Weighted clusters for the transverse-field Ising ferromagnet on a bond-depleted triangular lattice, J = (−1, −0.5, −0.8, −0.5), h = 1.2

Spins 1/2 with Pauli matrices X, Y, Z sit on an infinite triangular lattice with 1/3 of its bonds removed. Its 2D cell has two sites (A, B), and A(1,0) is A shifted by (1,0) cells. Each cell's four bonds form four symmetry classes:
class 1, J₁ = −1: A–A(1,0) (making chains)
class 2, J₂ = −0.5: A–B (making dimers)
class 3, J₃ = −0.8: A–B(−1,0) (making dimers)
class 4, J₄ = −0.5: A–B(0,1) (making dimers)
H = Σ J ZᵢZⱼ − h Σ Xᵢ counts each bond once, with h = 1.2. Bound the ground-state energy per site, e.

Bounds are rounded outwards (lower ones down, upper ones up). Gaps and percentages come from the printed numbers.

Let z₁, z₂, z₃, z₄ be the means of ⟨ZZ⟩ over each class and x(A), x(B) those of ⟨X⟩ over each letter's sites. Then e = −0.5 z₁ − 0.25 z₂ − 0.4 z₃ − 0.25 z₄ − 0.6 x(A) − 0.6 x(B). A site's X term anticommutes with its half of its bonds, of norm 1.9 at an A site and 0.9 at a B site. Their squares add, so e ≥ −(1/2)√(1.2² + 1.9²) − (1/2)√(1.2² + 0.9²) ≥ −1.8737.

Any state bounds e from above. These repeat a unit along the given cell vectors, perhaps with commuting or disjoint gates on top, so that interval arithmetic can evaluate them on the infinite lattice.
optimized unit | repeated by | e ≤
two unentangled spins | (1,0) (0,1) | −1.6836
two spins with 4 commuting gates exp(−iθSᶻSᶻ), one a bond, in local axes | (1,0) (0,1) | −1.6868
one 16-site cluster | (3,1) (2,−2) | −1.6863
one 16-site cluster joined by four 4-site gates | (3,−1) (2,2) | −1.6869

For Anderson's cluster bound, spread one cell's total couplings, −1 for z₁, −0.5 for z₂, −0.8 for z₃, −0.5 for z₄, −1.2 for x(A) and −1.2 for x(B), over the matching terms in a cluster, to make an operator W. Averaged over its symmetry copies, ⟨W⟩ = 2e in the ground state, so e ≥ λ/2 for its lowest eigenvalue λ. The weights can be tuned, and other terms added with weights that cancel over equivalent places, since neither changes that average. These are four of 34 clusters tried with tuned weights, each the best trade-off of bound and simplicity in its size range, except III, picked as a weaker contrast:
I, A with four of its five neighbours and one further site: A, B(−1,0), A(−1,0), B, A(1,0), A(0,−1)
II, A with its five neighbours and two further sites: A, B(−1,0), A(−1,0), B, A(1,0), B(0,1), A(0,−1), A(−1,−1)
III, a class-4 bond with five of its six neighbours and one further site: A, B(0,1), A(−1,0), B(−1,0), A(0,1), A(1,1), B, B(−1,1)
IV, a class-3 bond with its five neighbours and four further sites: A, B(−1,0), A(−1,0), B, A(1,0), A(−1,−1), B(0,1), A(0,−1), B(−2,0), A(−2,0), A(−2,−1)

The table has certified lower bounds on e, with the number of free weights in brackets. The gap is from a row's best bound to the best trial state's energy, relative to that energy's magnitude, 1.6869.
cluster | sites | bonds by class | equal weights | tuned weights | added pair terms | added three-site terms | gap | seconds
I | 6 | 2+2+2+1 | −1.7302 | −1.6966 (7) | −1.6957 (13) | −1.6956 (20) | 0.52% | 0.3
II | 8 | 3+2+2+3 | −1.7516 | −1.6906 (12) | −1.6895 (36) | −1.6894 (78) | 0.15% | 3
III | 8 | 2+3+3+2 | −1.7220 | −1.6957 (12) | −1.6947 (36) | −1.6947 (78) | 0.46% | 3
IV | 11 | 5+3+3+4 | −1.7344 | −1.6888 (20) | −1.6877 (90) | not run | 0.047% | 21
On IV, tuned weights close 96% of the gap from −1.7344 and added pair terms 2.3%.

Number the sites of II from 1 to 8. Each row's terms share its weight evenly.
for | terms | equal weight | mean in a ground state of that W | tuned weight
z₁ | 1–3 | −1/3 | 0.879 | −0.513
z₁ | 1–5 | −1/3 | 0.900 | −0.554
z₁ | 7–8 | −1/3 | 0.749 | 0.067
z₂ | 1–4 | −0.25 | 0.842 | −0.39
z₂ | 2–3 | −0.25 | 0.796 | −0.11
z₃ | 1–2 | −0.4 | 0.849 | −0.562
z₃ | 4–5 | −0.4 | 0.821 | −0.238
z₄ | 1–6 | −1/6 | 0.367 | −0.293
z₄ | 2–8 | −1/6 | 0.713 | −0.103
z₄ | 4–7 | −1/6 | 0.711 | −0.104
x(A) | 1 | −0.24 | 0.234 | −0.739
x(A) | 3 | −0.24 | 0.438 | −0.206
x(A) | 5 | −0.24 | 0.380 | −0.255
x(A) | 7 | −0.24 | 0.554 | 0
x(A) | 8 | −0.24 | 0.554 | 0
x(B) | 2 | −0.4 | 0.493 | −0.518
x(B) | 4 | −0.4 | 0.495 | −0.489
x(B) | 6 | −0.4 | 0.929 | −0.193
Equal weights let x(B) be 0.493 on site 2 but 0.929 on the equivalent site 6. Tuning gives these two terms the weights −0.52 and −0.19, and both means become 0.598 in a mixture of the tuned W's lowest states. With these rounded weights, interval Cholesky factorization proves W ≥ −3.3811, so e ≥ −1.6906.

The best lower bound is the table's entry for IV with added pair terms, whose certificate isn't printed. So −1.6877 ≤ e ≤ −1.6869. Quantum Monte Carlo on 896 sites at temperature 1/10 gives an uncertified −1.6870 ± 0.0003.

Retuning cluster IV, without added terms, at other values of h gives these bounds, beside some of its uncertified means:
h | e ≥ | x(A) | x(B)
0.45 | −1.4413 | 0.12 | 0.25
0.7 | −1.4994 | 0.19 | 0.37
0.95 | −1.5820 | 0.27 | 0.49
1.45 | −1.8208 | 0.47 | 0.69
1.7 | −1.9805 | 0.61 | 0.79
2.2 | −2.3769 | 0.82 | 0.91
Used as a trial state at another h, the original ground state has energy e + (−0.5 x(A) − 0.5 x(B))(h − 1.2), which can't be below that row's bound. Since e ≤ −1.6869, h = 1.45 gives 0.5 x(A) + 0.5 x(B) ≤ (−1.8208 + 1.6869)/(−0.25) ≤ 0.536 and h = 0.95 gives 0.5 x(A) + 0.5 x(B) ≥ (−1.5820 + 1.6869)/0.25 ≥ 0.419.